Classical Heisenberg spins on the triangular bilayer, with J₁, J₁′, J₃ and J₄′

The infinite triangular bilayer consists of the integer points (x, y, z) with z = 0 or 1, with metric R² = x² + xy + y² + z². Each site has a classical unit vector S in three dimensions, and H = Σ J Sᵢ·Sⱼ, counting each pair once, with couplings labelled by symmetry class.

class | R² | example | pairs per site
1 | 1 | (0,0,0) to (1,0,0), Δz = 0 | 3
1′ | 1 | (0,0,0) to (0,0,1), Δz = ±1 | 1/2
3 | 3 | (0,0,0) to (1,1,0) | 3
4′ | 4 | (0,0,0) to (1,1,1), Δz = ±1 | 3

Bound the ground-state energy per site, E₀, for (J₁, J₁′, J₃, J₄′) = (8, 1, 7, −9), (8, 9, 2, −8), (−5, −2, 1, −1) and (−5, −4, 4, 3).

Decimal bounds are rounded outwards (lower ones down, upper ones up). Gaps come from the printed bounds.

The Luttinger–Tisza method relaxes |S| = 1 on every site to ⟨|S|²⟩ = 1 on average. The energy is then a quadratic form in Fourier modes, so E₀ ≥ min λ(k), where λ is the lowest eigenvalue of Λ = ½ Σ J e^(ik·r), summed over the separations r from one sublattice to another. Here k·r = ux + vy, and the sublattices are those of (0,0,0) and (0,0,1). The nonzero upper entries are
Λ₁₁ = Λ₂₂ = J₁(cos u + cos(u−v) + cos v) + J₃(cos(2u−v) + cos(u+v) + cos(u−2v))
Λ₁₂ = (1/2)J₁′ + J₄′(cos(2u−v) + cos(u+v) + cos(u−2v))

Symmetric points of the zone, with some exact eigenvalues, are:
k₁ = (0°, 0°): (6J₁ − J₁′ + 6J₃ − 6J₄′)/2, (6J₁ + J₁′ + 6J₃ + 6J₄′)/2
k₂ = (180°, 0°): (J₁′ − 2J₁ − 2J₃ − 2J₄′)/2, (2J₄′ − 2J₁ − J₁′ − 2J₃)/2
k₃ = (−120°, 120°): (6J₃ − 3J₁ − J₁′ − 6J₄′)/2, (J₁′ + 6J₃ + 6J₄′ − 3J₁)/2

For (8, 1, 7, −9), in terms of each class's mean C = ⟨Sᵢ·Sⱼ⟩, the energy per site is E = 24C₁ + (1/2)C₁′ + 21C₃ − 27C₄′ ≥ −145/2. A squared sum of the spins a, b, c, … of a cluster is never negative, and averaging it over the cluster's symmetry images constrains these means. Brackets give the classes of its pairs. Elaborate squares can do better than simple ones, but are listed only where they match the best bound from λ.
On the rectangle a (0,0,0), b (1,1,0), c (0,0,1), d (1,1,1) [ac, bd in class 1′; ab, cd in 3; ad, bc in 4′], ⟨|a − b + c − d|²⟩ = 4 + 4C₁′ − 4C₃ − 4C₄′, so L₁ = 1 + C₁′ − C₃ − C₄′ ≥ 0.
On the 6-site cluster a (0,0,0), b (1,0,0), c (0,1,0), d (0,0,1), e (1,0,1), f (0,1,1) [ab, ac, bc, de, df, ef in 1; ad, be, cf in 1′; ae, af, bd, bf, cd, ce in a further class 2, with R² = 2], ⟨|a + b + c + d + e + f|²⟩ = 6 + 12C₁ + 6C₁′ + 12C₂, so 1 + 2C₁ + C₁′ + 2C₂ ≥ 0. On a (2,0,0), b (0,1,0), c (1,1,0), d (1,2,0), e (2,0,1), f (0,1,1), g (1,2,1) [ac, bc, cd in 1; ae, bf, dg in 1′; ce, cf, cg in 2; ab, ad, bd, ef, eg, fg in 3; af, ag, be, bg, de, df in 4′], ⟨|a + b + c + d − e − f − g|²⟩ = 7 + 6C₁ − 6C₁′ + 12C₃ − 12C₄′ − 6C₂ ≥ 0. Adding these two with weights 3 and 1 cancels C₂ and leaves L₂ = 10 + 12C₁ − 3C₁′ + 12C₃ − 12C₄′ ≥ 0. So E + 53/2 = 3L₁ + 2L₂ + (7/2)(1 + C₁′) ≥ 0.
In floating point, λ = 37/2, −49/2, −35/2 at the symmetric points. The least found is −53/2, at k = (138.6°, 0°).
Coplanar spins at azimuth k·r + φ on the site at r (one φ for each sublattice), with k = (138.6°, 0°), φ = (0°, 180°), all at polar angle 90° (as whenever none is given), have C = (−0.166741, −1, −0.458296, 0.458296) and E ≤ −26.4999. So −53/2 ≤ E₀ ≤ −26.4999. Relative to the size of the upper bound, the gaps were 174% (bonds) and 0.00038% (squares, at the level of rounding). The lower bound used only ⟨|S|²⟩ = 1, so it holds for every mode. The uniform mode has eigenvalue 37/2, so at magnetization M, E ≥ −53/2 + 45M², and a field h ≥ 90, which adds −hM, saturates the spins.

For (8, 9, 2, −8), E = 24C₁ + (9/2)C₁′ + 6C₃ − 24C₄′ ≥ −117/2.
On the tetrahedron a (0,0,0), b (1,1,0), c (2,−1,1), d (0,0,1) [ad in 1′; ab, cd in 3; ac, bc, bd in 4′], ⟨|2c + d − a − 2b|²⟩ = 10 − 2C₁′ + 8C₃ − 16C₄′, so L₃ = 5 − C₁′ + 4C₃ − 8C₄′ ≥ 0.
On a (0,0,0), b (1,0,0), c (0,1,0), d (0,0,1), e (1,0,1), f (0,1,1) [ab, ac, bc, de, df, ef in 1; ad, be, cf in 1′; ae, af, bd, bf, cd, ce in 2], ⟨|a + b + c + d + e + f|²⟩ = 6 + 12C₁ + 6C₁′ + 12C₂, so 1 + 2C₁ + C₁′ + 2C₂ ≥ 0. On a (2,0,0), b (0,1,0), c (2,1,0), d (0,2,0), e (1,0,1), f (1,2,1) [ac, bd in 1; ae, be, cf, df in 2; ab, cd in 3; ad, bc, ef in a further class 4, with R² = 4; af, bf, ce, de in 4′], ⟨|a + b − c − d + 2e − 2f|²⟩ = 12 − 4C₁ + 4C₃ − 16C₄′ + 16C₂ − 12C₄, so 3 − C₁ + C₃ − 4C₄′ + 4C₂ − 3C₄ ≥ 0. On a (1,−1,0), b (0,0,0), c (1,0,0), d (2,0,0), e (0,1,0), f (1,1,0), g (0,1,1) [ab, ac, bc, be, cd, ce, cf, df, ef in 1; eg in 1′; bg, cg, fg in 2; ad, ae, bf, de in 3; af, bd in 4; ag, dg in 4′], ⟨|a + b + 2c + d + e + f − g|²⟩ = 10 + 28C₁ − 2C₁′ + 8C₃ − 4C₄′ − 8C₂ + 4C₄, so 5 + 14C₁ − C₁′ + 4C₃ − 2C₄′ − 4C₂ + 2C₄ ≥ 0. Adding these three with weights 2, 2 and 3 cancels C₂ and C₄ and leaves L₄ = 23 + 44C₁ − C₁′ + 14C₃ − 14C₄′ ≥ 0. So E + 51/2 = (68/11)L₁ + (25/22)L₃ + (6/11)L₄ + (12/11)(1 − C₄′) ≥ 0.
Here λ = 21/2, −45/2, −51/2 at the symmetric points. The least found is −51/2, at k₃.
Coplanar spins with k = (120°, −120°), φ = (0°, 0°) have C = (−1/2, 1, 1, 1) and E = −51/2. So E₀ = −51/2. The gaps were 129% (bonds) and 0 (squares).

For (−5, −2, 1, −1), E = −15C₁ − C₁′ + 3C₃ − 3C₄′ ≥ −22.
On (0,0,0), (1,0,0), (1,1,0) [ab, bc in 1; ac in 3], ⟨|2b − a − c|²⟩ = 6 − 8C₁ + 2C₃, so L₅ = 3 − 4C₁ + C₃ ≥ 0. So E + 16 = (3/8)L₃ + (3/2)L₅ + 9(1 − C₁) + (5/8)(1 − C₁′) ≥ 0.
Here λ = −16, 4, 13/2 at the symmetric points. The least found is −16, at k₁.
Collinear spins with k = (0°, 0°), φ = (0°, 0°) have C = (1, 1, 1, 1) and E = −16. So E₀ = −16. The gaps were 38% (bonds) and 0 (squares).

For (−5, −4, 4, 3), E = −15C₁ − 2C₁′ + 12C₃ + 9C₄′ ≥ −38.
On the centred triangle a (1,−1,0), b (−1,0,0), c (0,0,0), d (0,1,0) [ac, bc, cd in 1; ab, ad, bd in 3], L₆ = ⟨|a + b − 2c + d|²⟩ = 7 − 12C₁ + 6C₃ ≥ 0.
On the sites of L₁, ⟨|a − b − c + d|²⟩ = 4 − 4C₁′ − 4C₃ + 4C₄′, so L₇ = 1 − C₁′ − C₃ + C₄′ ≥ 0.
On the sites of L₆, ⟨|a + b − c + d|²⟩ = 4 − 6C₁ + 6C₃, so L₈ = 2 − 3C₁ + 3C₃ ≥ 0.
On (0,1,0), (1,2,0), (2,0,1) [ab in 3; ac, bc in 4′], L₉ = ⟨|a + b + c|²⟩ = 3 + 2C₃ + 4C₄′ ≥ 0. So E + 33/2 = (3/4)L₆ + 2L₇ + 2L₈ + (7/4)L₉ ≥ 0.
Here λ = −10, −4, 25/2 at the symmetric points. The least found is −100/7, at k = (98.2°, 0°). A grid of N steps along each reciprocal period misses at most B(2π/N)²/8, where B sums bounds on Λ's second derivatives in those phases. With B = 104, the grids N = 8, 64, 8192 (refined only where needed, in interval arithmetic) have the least λ = −14, −14.2576, −100/7, and so prove E₀ ≥ −22.1, −14.383, −14.2858.
Coplanar spins with k = (98.2°, 0°), φ = (0°, 0°) have C = (0.238247, 1, −0.414857, −0.414857) and E ≤ −14.2857. So −14.2858 ≤ E₀ ≤ −14.2857. The gaps were 166% (bonds), 16% (squares) and 0.00070% (Luttinger–Tisza, all from the grid and rounding).